Proving Temple's hypothesis for ¹Σ⁺, ³Σ⁺ and ³Π in LiHeH⁴⁺ (line with spacings R and 3R/2, R = 1.25 bohr)

Two electrons move in the continuum around fixed nuclei: He, H and Li lie on a line in that order, with spacings R and 3R/2, where R = 1.25. In atomic units Ĥ = h₁ + h₂ + 1/r₁₂, with h = −∇²/2 − 2/r_He − 1/r_H − 3/r_Li. Energies omit the nuclear repulsion, 2/1.25 + 3/1.875 + 6/3.125 = 5.12. The point group is C∞v, of whose rotations about the z axis only multiples of 45° are used to sort the states. In each of the sectors ¹Σ⁺ (totally symmetric), ³Σ⁺ and ³Π (transforming like x), the levels are E₀ ≤ E₁ ≤ …, with each multiplet counted once. How much repulsion must a bound on E₁ keep for Temple's inequality to bound E₀?

Bounds are rounded outwards (lower ones and ρ down, upper ones up). Gaps and widths come from the printed numbers, and the gaps are rounded up.

For a normalized ψ of K symmetrized correlated Gaussians, λ = ⟨Ĥ⟩ is an upper bound and r = (Ĥ − λ)ψ is the residual. If λ < ρ ≤ E₁, then (Ĥ − E₀)(Ĥ − ρ) ≥ 0, which gives Temple's E₀ ≥ λ − ‖r‖²/(ρ − λ). Even with half its kinetic energy, h is certified to stay above −11.9. So with T the electrons' kinetic energy and any s > 0, Ĥ + c ≥ (T + s)/2 for c = 23.8 + s/2. Dividing the product by Ĥ + c discounts the residual's short wavelengths, and gives the weighted bound E₀ ≥ λ − μ(ρ + c)/(ρ − λ) for a certified μ ≥ 2⟨r|(T + s)⁻¹|r⟩. Both norms are rounded up far enough to cover the rounding of λ.

The states of h below −0.85 are counted by the eigenvalues above 1 of its Birman–Schwinger kernel. Expanding that in 1950 Sturmians, with a bound on the rest, shows that eigenvalue number 29 is at most 0.98, so there are only 28: 10×σ + 5×π + 3×δ + φ. Gaussian orbitals |i⟩ approximate those, and 2×π + 3×σ more, marked °, allow for correlation. Bounds on their residuals prove h ≥ Σ eᵢ|i⟩⟨i| − 0.85(1 − P), where P projects on all 35. These are the main ones used below, with their radius about the centre of charge, their mean inverse distance from each kind of centre (which shows where they sit) and their e:

orbital | √⟨r²⟩ | ⟨1/r_He⟩ | ⟨1/r_H⟩ | ⟨1/r_Li⟩ | e
1σ | 1.45 | 0.32 | 0.54 | 2.99 | −5.691
2σ | 1.68 | 1.78 | 1.06 | 0.38 | −3.901
3σ | 1.44 | 0.95 | 1.11 | 0.68 | −2.888
1π | 1.85 | 0.41 | 0.59 | 0.70 | −2.297
4σ | 2.6 | 0.28 | 0.40 | 0.78 | −1.983
2π | 2.2 | 0.58 | 0.57 | 0.51 | −1.864
5σ | 2.4 | 0.57 | 0.76 | 0.58 | −1.779
6σ | 2.6 | 0.64 | 0.51 | 0.50 | −1.565
7σ | 3.4 | 0.49 | 0.43 | 0.35 | −1.352
3π | 3.2 | 0.37 | 0.42 | 0.39 | −1.279
4π | 3.2 | 0.36 | 0.37 | 0.40 | −1.233
5π | 4.2 | 0.31 | 0.32 | 0.31 | −1.041
6π° | 2.6 | 0.67 | 0.67 | 0.63 | −0.638
7π° | 2.6 | 0.47 | 0.55 | 1.09 | −0.397
12σ° | 2.7 | 0.37 | 0.54 | 1.30 | −0.376

Without repulsion a configuration has its bare energy, the sum of its e. A state with an electron outside P is only known to lie above −5.691 − 0.85 = −6.541, a ceiling on every bound from these orbitals. Bazley's projection restores part of the repulsion: by Cauchy–Schwarz, 1/r₁₂ is at least the operator that is (Q r₁₂ Q)⁻¹ on a set Q of configurations and 0 elsewhere, so that replacement lowers every level. A bound is set either by an eigenvalue of the matrix inside Q or by something left outside. Q starts from the lowest two configurations. Each later step adds the lowest one outside if that holds the bound down, and otherwise the one that gains most at that step. The first few give a certificate: with their bare energies D on a diagonal and a rounded matrix M ≥ Q r₁₂ Q, completing squares in D + M⁻¹ − x leaves as many negative ones as there are eigenvalues below x. That is done with the exact M⁻¹ and shown rounded, without terms under 0.0005, and rounding M and x can leave it a little below the table's row for the same configurations. The conclusions use each table's last row, and not these short certificates. Each table also shows how far below λ the two bounds on E₀ fall with that ρ, rounded up.

¹Σ⁺ has 13·14/2 (σ⊗σ) + 7·8/2 (π⊗π) + 3·4/2 (δ⊗δ) + 1·2/2 (φ⊗φ) = 126 configurations. With K = 256 (53 s), λ = −9.6636778, ‖r‖² = 0.306, s = 5, c = 26.3 and μ = 1.25×10⁻⁶.

added to Q | its bare energy | ρ set by | ρ | ρ − λ | Temple gap | weighted gap
nothing |  | 1σ 2σ | −9.592 | 0.0716778 | 4.27 | 0.0002914
(1σ)² | −5.691 − 5.691 = −11.382 | 1σ 2σ | −9.592 | 0.0716778 | 4.27 | 0.0002914
1σ 2σ | −5.691 − 3.901 = −9.592 | Q's matrix | −9.238 | 0.4256778 | 0.719 | 0.0000502
1σ 3σ | −5.691 − 2.888 = −8.579 | Q's matrix | −9.226 | 0.4376778 | 0.700 | 0.0000488
2σ 3σ | −3.901 − 2.888 = −6.789 | Q's matrix | −9.225 | 0.4386778 | 0.698 | 0.0000487
2σ 4σ | −3.901 − 1.983 = −5.884 | Q's matrix | −9.224 | 0.4396778 | 0.696 | 0.0000486
2σ 12σ° | −3.901 − 0.376 = −4.277 | Q's matrix | −9.223 | 0.4406778 | 0.695 | 0.0000485
all 126 |  | Q's matrix | −9.217 | 0.4466778 | 0.686 | 0.0000479

Dropping the repulsion already gives ρ > λ. For the first three, with x = −9.227:

rows of M | rows of M⁻¹, to four decimals | diagonal of D + M⁻¹ − x
0.735  −0.072  −0.132 | 1.3845  0.0548  0.1034 | −0.7705
−0.072  2.845  −0.545 | 0.0548  0.3725  0.1022 | 0.0075
−0.132  −0.545  2.057 | 0.1034  0.1022  0.5199 | 1.1679

The quadratic form is about 1.168(v₃ + 0.089v₁ + 0.088v₂)² − 0.780(v₁ − 0.059v₂)² + 0.0012v₂². Outside Q nothing is below (2σ)² at −7.802, so E₁ ≥ −9.227, against the table's −9.226.

³Σ⁺ has 13·12/2 (σ⊗σ) + 7·6/2 (π⊗π) + 3·2/2 (δ⊗δ) = 102 configurations. With K = 256 (49 s), λ = −9.2114932, ‖r‖² = 0.288, s = 5, c = 26.3 and μ = 2.47×10⁻⁶.

added to Q | its bare energy | ρ set by | ρ | ρ − λ | Temple gap | weighted gap
nothing |  | 1σ 3σ | −8.579 | 0.6324932 | 0.456 | 0.0000693
1σ 2σ | −5.691 − 3.901 = −9.592 | 1σ 3σ | −8.579 | 0.6324932 | 0.456 | 0.0000693
1σ 3σ | −5.691 − 2.888 = −8.579 | Q's matrix | −8.078 | 1.1334932 | 0.255 | 0.0000398
1σ 5σ | −5.691 − 1.779 = −7.470 | Q's matrix | −8.069 | 1.1424932 | 0.253 | 0.0000395
1σ 6σ | −5.691 − 1.565 = −7.256 | Q's matrix | −8.060 | 1.1514932 | 0.251 | 0.0000392
1σ 7σ | −5.691 − 1.352 = −7.043 | Q's matrix | −8.056 | 1.1554932 | 0.250 | 0.0000390
3σ 4σ | −2.888 − 1.983 = −4.871 | Q's matrix | −8.054 | 1.1574932 | 0.249 | 0.0000390
all 102 |  | Q's matrix | −8.033 | 1.1784932 | 0.245 | 0.0000383

Dropping the repulsion already gives ρ > λ. For the first three, with x = −8.073:

rows of M | rows of M⁻¹, to four decimals | diagonal of D + M⁻¹ − x
2.86  −0.52  0.23 | 0.3667  0.0858  −0.0180 | −1.1523
−0.52  2.13  −0.44 | 0.0858  0.5066  0.0784 | 0.0006
0.23  −0.44  2.59 | −0.0180  0.0784  0.4010 | 1.0040

The quadratic form is about −1.152(v₁ − 0.074v₂ + 0.016v₃)² + 1.004(v₃ + 0.077v₂)² + 0.0011v₂². Outside Q nothing is below 1σ 4σ at −7.674, so E₁ ≥ −8.073, against the table's −8.069.

³Π has 13·7 (σ⊗π) + 7·3 (π⊗δ) + 3·1 (δ⊗φ) = 115 configurations. With K = 256 (77 s), λ = −7.43020, ‖r‖² = 0.535, s = 5, c = 26.3 and μ = 2.10×10⁻⁵. This ψ also reaches ³Φ, which Bazley's bound puts above −6.541.

added to Q | its bare energy | ρ set by | ρ | ρ − λ | Temple gap | weighted gap
nothing |  | 1σ 2π | −7.555 | −0.12480 | no bound | no bound
1σ 1π | −5.691 − 2.297 = −7.988 | Q's matrix | −7.462 | −0.03180 | no bound | no bound
1σ 2π | −5.691 − 1.864 = −7.555 | Q's matrix | −7.119 | 0.31120 | 1.72 | 0.00130
1σ 5π | −5.691 − 1.041 = −6.732 | Q's matrix | −7.112 | 0.31820 | 1.69 | 0.00127
1σ 7π° | −5.691 − 0.397 = −6.088 | Q's matrix | −7.104 | 0.32620 | 1.65 | 0.00124
1σ 4π | −5.691 − 1.233 = −6.924 | Q's matrix | −7.097 | 0.33320 | 1.61 | 0.00122
1σ 6π° | −5.691 − 0.638 = −6.329 | Q's matrix | −7.095 | 0.33520 | 1.60 | 0.00121
all 115 |  | Q's matrix | −7.081 | 0.34920 | 1.54 | 0.00116

In this order it takes two configurations to lift ρ above λ. For the first three, with x = −7.113:

rows of M | rows of M⁻¹, to four decimals | diagonal of D + M⁻¹ − x
1.901  −0.545  −0.094 | 0.5611  0.1181  0.0253 | −0.3139
−0.545  2.687  −0.451 | 0.1181  0.4039  0.0461 | −0.0381
−0.094  −0.451  4.188 | 0.0253  0.0461  0.2443 | 0.6253

The quadratic form is about 0.625(v₃ + 0.040v₁ + 0.074v₂)² − 0.315(v₁ − 0.369v₂)² + 0.0013v₂². Outside Q nothing is below 1σ 3π at −6.970, so E₁ ≥ −7.113, against the table's −7.112.

Below, E₀ is enclosed by λ and the smallest gap. Separate Ritz calculations bound E₁ from above. The width of E₀'s enclosure is given relative to the ionization energy (the ion's ground energy, from a separate trial function, less this level's upper bound: −5.681 + 9.663 = 3.982 for ¹Σ⁺, −5.681 + 9.211 = 3.530 for ³Σ⁺, −5.681 + 7.430 = 1.749 for ³Π).

sector | leading configurations of E₀ → E₁ (uncertified) | E₀ | width | E₁ | E₁ − E₀
¹Σ⁺ | (1σ)² (94%) → 1σ 2σ (96%) | [−9.6637257, −9.6636778] | 0.0012% | [−9.217, −9.198] | [0.446, 0.466]
³Σ⁺ | 1σ 2σ (99%) → 1σ 3σ (97%) | [−9.2115315, −9.2114932] | 0.0011% | [−8.033, −8.010] | [1.178, 1.202]
³Π | 1σ 1π (82%) → 1σ 2π (77%) | [−7.43136, −7.43020] | 0.066% | [−7.081, −7.053] | [0.349, 0.379]

The lowest triplet is ³Σ⁺, as the same methods give ³Π ≥ −7.43136, ³Δ ≥ −6.755 and at least −6.541 in every other sector.